Six impenetrable particles of unequal masses

Point particles of masses 1, 2, 2, 4, 2 and 1 keep that order in a hard box of length 1. H = −Σ(1/mᵢ)∂ᵢ², and ψ vanishes at every contact, so this is a billiard in a 6-simplex. Bound its ground energy E, in units of π².

Bounds are rounded outwards (lower ones down, upper ones up). Percentages come from the printed bounds.

Equal masses m are free fermions with E = 91/m, and adding mass lowers E, so 91/4 ≤ E ≤ 91.

Let s₀, …, s₆ be the gaps. Their product φ is positive, and its local energy Hφ/φ, whose minimum is a lower bound (Barta), is 2/(s₀s₁) + 1/(s₁s₂) + 1/(s₂s₃) + 1/(2s₃s₄) + 1/(s₄s₅) + 2/(s₅s₆). Apply AM–GM with the weights (8, 4, 5, 3, 4, 8)/32. The resulting monomial is least at s = (8, 12, 9, 8, 7, 12, 8)/64, so π²E ≥ 8×32³/(7⁷·8⁴⁸·9⁹·10⁵·12²⁷)^(1/32), or E ≥ 35.44.

Dropping the kinetic energy of every (k + 1)-th particle turns it into a wall that may stand anywhere. A block between walls costs e/length², and by Hölder the blocks together cost at least (Σ∛e)³. Unequal blocks are triangles and tetrahedra, certified by finite elements. Their e and all cube roots are rounded down.

k | frozen particles | blocks' masses and e | cost
1 | 1, 3, 5 | (2) 1/2; (4) 1/4; (1) 1 | (0.793 + 0.629 + 1)³ ≥ 14.20
1 | 2, 4, 6 | (1) 1; (2) 1/2; (2) 1/2 | (1 + 0.793 + 0.793)³ ≥ 17.29
2 | 1, 4 | (2, 2) 5/2; (2, 1) 3.643 | (1.357 + 1.538)³ ≥ 24.26
2 | 2, 5 | (1) 1; (2, 4) 1.821; (1) 1 | (1 + 1.221 + 1)³ ≥ 33.41
2 | 3, 6 | (1, 2) 3.643; (4, 2) 1.821 | (1.538 + 1.221)³ ≥ 21.00
3 | 1, 5 | (2, 2, 4) 5.629; (1) 1 | (1.778 + 1)³ ≥ 21.43
3 | 2, 6 | (1) 1; (2, 4, 2) 5.861 | (1 + 1.802)³ ≥ 21.99
3 | 3 | (1, 2) 3.643; (4, 2, 1) 7.518 | (1.538 + 1.958)³ ≥ 42.72
3 | 4 | (1, 2, 2) 9.163; (2, 1) 3.643 | (2.092 + 1.538)³ ≥ 47.83

Each particle moves in k of its k + 1 rows, so E ≥ 14.20 + 17.29 ≥ 31.49, E ≥ (24.26 + 33.41 + 21.00)/2 ≥ 39.33 and E ≥ (21.43 + 21.99 + 42.72 + 47.83)/3 ≥ 44.65. From above, try Πsᵃ, with a power a for each gap.

gap | adjacent Σ1/m | a | Σ(1/m)/(2a − 1) | mean s
s₀ | 1 | 5/4 | 2/3 | 3.5/25.5 = 0.137
s₁ | 1 + 1/2 = 3/2 | 3/2 | 3/4 | 4/25.5 = 0.157
s₂ | 1/2 + 1/2 = 1 | 5/4 | 2/3 | 3.5/25.5 = 0.137
s₃ | 1/2 + 1/4 = 3/4 | 5/4 | 1/2 | 3.5/25.5 = 0.137
s₄ | 1/4 + 1/2 = 3/4 | 5/4 | 1/2 | 3.5/25.5 = 0.137
s₅ | 1/2 + 1 = 3/2 | 3/2 | 3/4 | 4/25.5 = 0.157
s₆ | 1 | 5/4 | 2/3 | 3.5/25.5 = 0.137

With Σ(2a + 1) = 25.5 and the fourth column's sum, Dirichlet's integral gives π²E ≤ 24.5×23.5×(9/2)/4. A polynomial factor improves on it:

degree | terms | E ≤ | excess over 47.83 | time
0 | 1 | 65.63 | 37% | 3 ms
1 | 7 | 65.15 | 36% | 3 ms
2 | 28 | 59.42 | 24% | 6 ms
3 | 84 | 58.66 | 23% | 10 ms

So 47.83 ≤ E ≤ 58.66, where the lower bound is the cost of freezing particle 4, since each row is a bound by itself. The last trial state has the mean gaps (0.140, 0.161, 0.142, 0.129, 0.129, 0.160, 0.139).